Casimir inequalities for the spin-(½, 1) Heisenberg comb

Each cell n ∈ ℤ has spins aₙ and bₙ of lengths ½ and 1 (ħ = 1), and

H = Σₙ [aₙ·aₙ₊₁ + 2 aₙ·bₙ].

Bound the ground-state energy per cell, e, in exact rationals by adding angular momenta.

Bounds and percentage ranges are rounded outwards (lower ends down, upper ends up), but a fraction's decimal after ≈ is rounded to the nearest. The gap and percentages come from the printed bounds.

Averaged over n, let x = ⟨aₙ·aₙ₊₁⟩ and y = ⟨aₙ·bₙ⟩, so that e = x + 2y. A block here is two groups of spins, with one coupling inside each and one between them. The pairs in a group of total length A add up to [A(A + 1) − Σs(s + 1)]/2, and groups of lengths A ≥ B have a scalar product in [−B(A + 1), AB]. A block's lowest level is a linear inequality on the means, and a linear program combines these.

Single bonds give x ≥ −3/4 and y ≥ −1, so e ≥ −3/4 − 2 = −11/4 = −2.75.

Blocks of three spins:
- a₁·(b₁ + a₂) ≥ −½×(3/2 + 1), so x + y ≥ −5/4 (the last optimum had −7/4).
Then e = (x + y) + y ≥ −5/4 − 1 = −9/4 = −2.25. An optimal point is x = −1/4, y = −1. Such blocks of four, five or six gain nothing in x and y alone.

All two-group blocks of up to six among seven consecutive spins (ordered a₁, b₁, a₂, …), with 10 unknowns, stay at −9/4.

From above, take products of blocks in which two groups at full length are coupled to their least total spin. The projection theorem gives the moments, and a bond between blocks has their product. Periods of 1, 2, 3 and 4 cells were searched.
- Single spins, repeated every two cells: point a₁, b₂ up and b₁, a₂ down. Then x = −1/4 and y = −1/2, so e ≤ −5/4 = −1.25.
- Pairs, repeated every two cells: couple b₁ with a₁ to total spin ½, pointing up, so that ⟨a₁·b₁⟩ = −1, ⟨bᶻ₁⟩ = 2/3 and ⟨aᶻ₁⟩ = −1/6; likewise b₂ with a₂, pointing down. Then x = −1/36 and y = −1, so e ≤ −73/36 ≈ −2.0278.
- Up to five spins: nothing lower was found.

Numerically, locally translation-invariant density matrices on 9 spins certify e ≥ −2.0961 (2 s for the best cluster tried), and a matrix-product state of bond dimension 32 certifies e ≤ −2.0912 (1 s). The gap between the rational bounds −9/4 and −73/36 is 0.222, about 11% of |e| ≈ 2.0912. By the numerical bounds, the rational lower bound's own error is 69 to 72% of that gap.

The matrix-product state has x = −0.135 and y = −0.978 (uncertified). Its excess over −9/4 is the sum of each inequality's slack times its multiplier:

inequality | slack | multiplier | product
x + y ≥ −5/4 | 0.137 | 1 | 0.137
y ≥ −1 | 0.022 | 1 | 0.022

These products, from the rounded means, add up to 0.159.

With coupling J on the y bonds, e = x + Jy. Other blocks then matter too:
- a₂·(a₁ + a₃) ≥ −½×(1 + 1), so x ≥ −1/2.
- a₂·(a₁ + b₂ + a₃) ≥ −½×(2 + 1), so 2x + y ≥ −3/2.

J | optimal x, y | e ≥
0 to 1/2 | −1/2, −1/2 | −1/2 − (1/2)J
1/2 to 4 | −1/4, −1 | −1/4 − J